The best shape of cluster for the Hubbard model on the fluorite net at n = 1

Spin-½ electrons move on an infinite three-dimensional lattice with sites A, B and C in each cell. Each cell's bonds, with the far end's cell offset in brackets, are A–B, A–C, A–C(1,0,0), B–A(1,0,0), A–C(0,1,0), B–A(0,1,0), A–C(0,0,1), B–A(0,0,1). Coordination numbers are 8 for A, and 4 for B and C.

  H = −Σ_bonds t T_ij + Σ_sites (U/2) q_i²,

with T_ij = Σ_σ (c†_iσ c_jσ + h.c.) and q_i = n_i − 1. Here t = 1 and U = 5. There is n = 1 electron per site, and e is the ground-state energy per site.

Which of these clusters of seven sites gives the highest lower bound on e? Sites are named by position, so B100 is site B of cell (1,0,0).
  (a) A000 B000 A001 B001 A010 A011 A100
  (b) A000 B000 A001 B001 A010 A011 C101
  (c) B001 B010 A011 B011 C011 C012 C021
  (d) A011 B011 C011 A101 A110 A111 C111
  (e) A000 B000 A001 B001 A010 A100 C110
  (f) A010 B010 A011 A100 C101 A110 C110
  (g) A001 B001 B010 A011 C011 A110 C111
  (h) A000 B000 A001 C001 A010 A100 C110
  (i) A000 B000 A001 C001 A010 C010 C011

Bounds are rounded outwards (lower ones down, upper ones up). Gaps come from the printed numbers.

Averaging a ground state over the lattice's symmetries keeps its energy and gives equivalent terms equal means. The equivalent sites are B ~ C. So if a cluster operator h has the same total coefficient, for each type of term, as one cell of H, then 3e = ⟨h⟩, which is at least the lowest level λ of h over all sectors of particle number and Sᶻ. Particle–hole symmetry makes a chemical potential unnecessary. A cluster's means refer to the lowest state of h, or to a mixture if there are several. A cell has eight bonds, so with the sites numbered as listed, equal weights are:
cluster | bonds | shape | weight of a bond | of a site (A, B)
(a) | 12 23 25 27 34 46 | tree | 4/3 | 1/5, 1
(b) | 12 23 25 34 37 46 | tree | 4/3 | 1/4, 2/3
(c) | 13 23 34 35 36 37 | star | 4/3 | 1, 1/3
(d) | 12 13 17 26 47 57 67 | 4-ring, three dangling sites | 8/7 | 1/4, 2/3
(e) | 12 23 25 26 34 57 67 | 4-ring, three dangling sites | 8/7 | 1/4, 2/3
(f) | 12 17 23 26 45 47 67 | 4-ring, three dangling sites | 8/7 | 1/4, 2/3
(g) | 12 15 24 34 36 45 47 67 | two 4-rings | 1 | 1/3, 1/2
(h) | 12 14 23 25 26 34 57 67 | two 4-rings | 1 | 1/4, 2/3
(i) | 12 14 16 23 25 34 37 56 57 | three 4-rings | 8/9 | 1/3, 1/2

Upper bounds come from trial states. Uncorrelated sites, filled at random so as to minimize just the on-site terms, have energy 0. A Hartree–Fock state (local spins up to 0.40, a net spin of 0.17 per site) gives e ≤ −0.8501. Separate rods holding 2/3 of the bonds, in matrix-product states of bond dimension 50, give e ≤ −0.6196. A gap is the distance from a lower bound to −0.8501, relative to the energy 0.8501 gained over the uncorrelated sites.

N lists the particle numbers in one optimal mixture, with uncertified probabilities.
cluster | equal weights | optimized weights | gap | N | seconds
(a) | −2.0537 | −1.7630 | 107% | 6 (0.01), 7 (0.98), 8 (0.01) | 2
(b) | −2.3995 | −2.0339 | 139% | 5 (0.006), 6 (0.075), 7 (0.837), 8 (0.075), 9 (0.007) | 1
(c) | −1.5738 | −1.5738 | 85% | 7 | 0.4
(d) | −2.0449 | −1.6818 | 98% | 6 (0.096), 7 (0.808), 8 (0.096) | 1
(e) | −2.0641 | −1.7039 | 100% | 6 (0.10), 7 (0.80), 8 (0.10) | 0.9
(f) | −2.0816 | −1.7583 | 107% | 6 (0.07), 7 (0.86), 8 (0.07) | 1
(g) | −1.7778 | −1.6670 | 96% | 6 (0.114), 7 (0.773), 8 (0.113) | 0.5
(h) | −1.7391 | −1.6139 | 90% | 7 | 0.5
(i) | −1.7823 | −1.6828 | 98% | 7 | 0.5

Cluster (c) is best either way. More bonds do not settle it: (i) has 9, against 6 in (c). Reweighting helps (b) most, by 0.3656.

The weights of (b) round to
  h = −3.19(T_12 + T_25)/2 − 2.69 T_23 − 1.06 T_34 − 0.98 T_37 − 0.08 T_46 + 2.55 q_3² − 0.05 q_6² + 4.35 q_2² + 0.39 q_4² + 0.26 q_7².
With 0, 1, 2, … electrons the lowest levels are about 7.50, 0.61, −3.90, −4.98, −5.92, −6.101, −6.102, −6.102, −6.102, −6.101, −5.92, −4.98, −3.90, 0.61, 7.50. The proved minimum gives e ≥ −6.1020/3 = −2.0340. A separate certificate, not shown, has less rounded coefficients, and its own minimum over all particle numbers gives −2.0339.

The weights of (h) round to
  h = −6.16(T_12 + T_23 + T_25 + T_26)/4 − 1.84(T_14 + T_34 + T_57 + T_67)/4 + 2.5(q_1² + q_3² + q_5² + q_6²)/4 + 5.05 q_2² − 0.05(q_4² + q_7²)/2.
The levels are about 7.50, 0.86, −2.40, −3.34, −4.21, −4.51, −4.825, −4.842, −4.825, −4.51, −4.21, −3.34, −2.40, 0.86, 7.50. The proved minimum gives e ≥ −4.8417/3 = −1.6139.

For (c) the weights round to
  h = −8(T_13 + T_23 + T_34 + T_35 + T_36 + T_37)/6 + 2.5 q_3² + 5(q_1² + q_2² + q_4² + q_5² + q_6² + q_7²)/6.
The levels are about 7.50, 2.46, −1.21, −1.94, −2.68, −3.40, −4.13, −4.721, −4.13, −3.40, −2.68, −1.94, −1.21, 2.46, 7.50. The proved minimum gives e ≥ −4.7213/3 ≥ −1.5738.

The gap 0.7237 of (c) splits among the terms of H by the difference of their uncertified means:
term | coefficient per site | mean in the bound | in the best trial state | part of the gap
T_ij | −8/3 | 0.78898 | 0.52869 | 0.6941
q_i² on A | 5/6 | 0.39181 | 0.31642 | −0.0628
q_i² on B and C | 5/3 | 0.12220 | 0.17762 | 0.0924

Two shapes can share H, each adding its own λ. Pairing (c) with (h) gives −1.4569, with (a) −1.4747, with (e) −1.4747, with (d) −1.4747, with (f) −1.5140, with (i) −1.5156, with (g) −1.5459 and with (b) −1.5661.

Result: −1.4569 ≤ e ≤ −0.8501, a gap of 71%. The lower bound comes from pairing (c) with (h), by a separate certificate that is not shown.

With U tripled, the optimized bounds become (a) −0.8148, (b) −0.9341, (c) −0.8225, (d) −0.7442, (e) −0.7662, (f) −0.8735, (g) −0.8324, (h) −0.7407 and (i) −0.7923, so now (h) is best.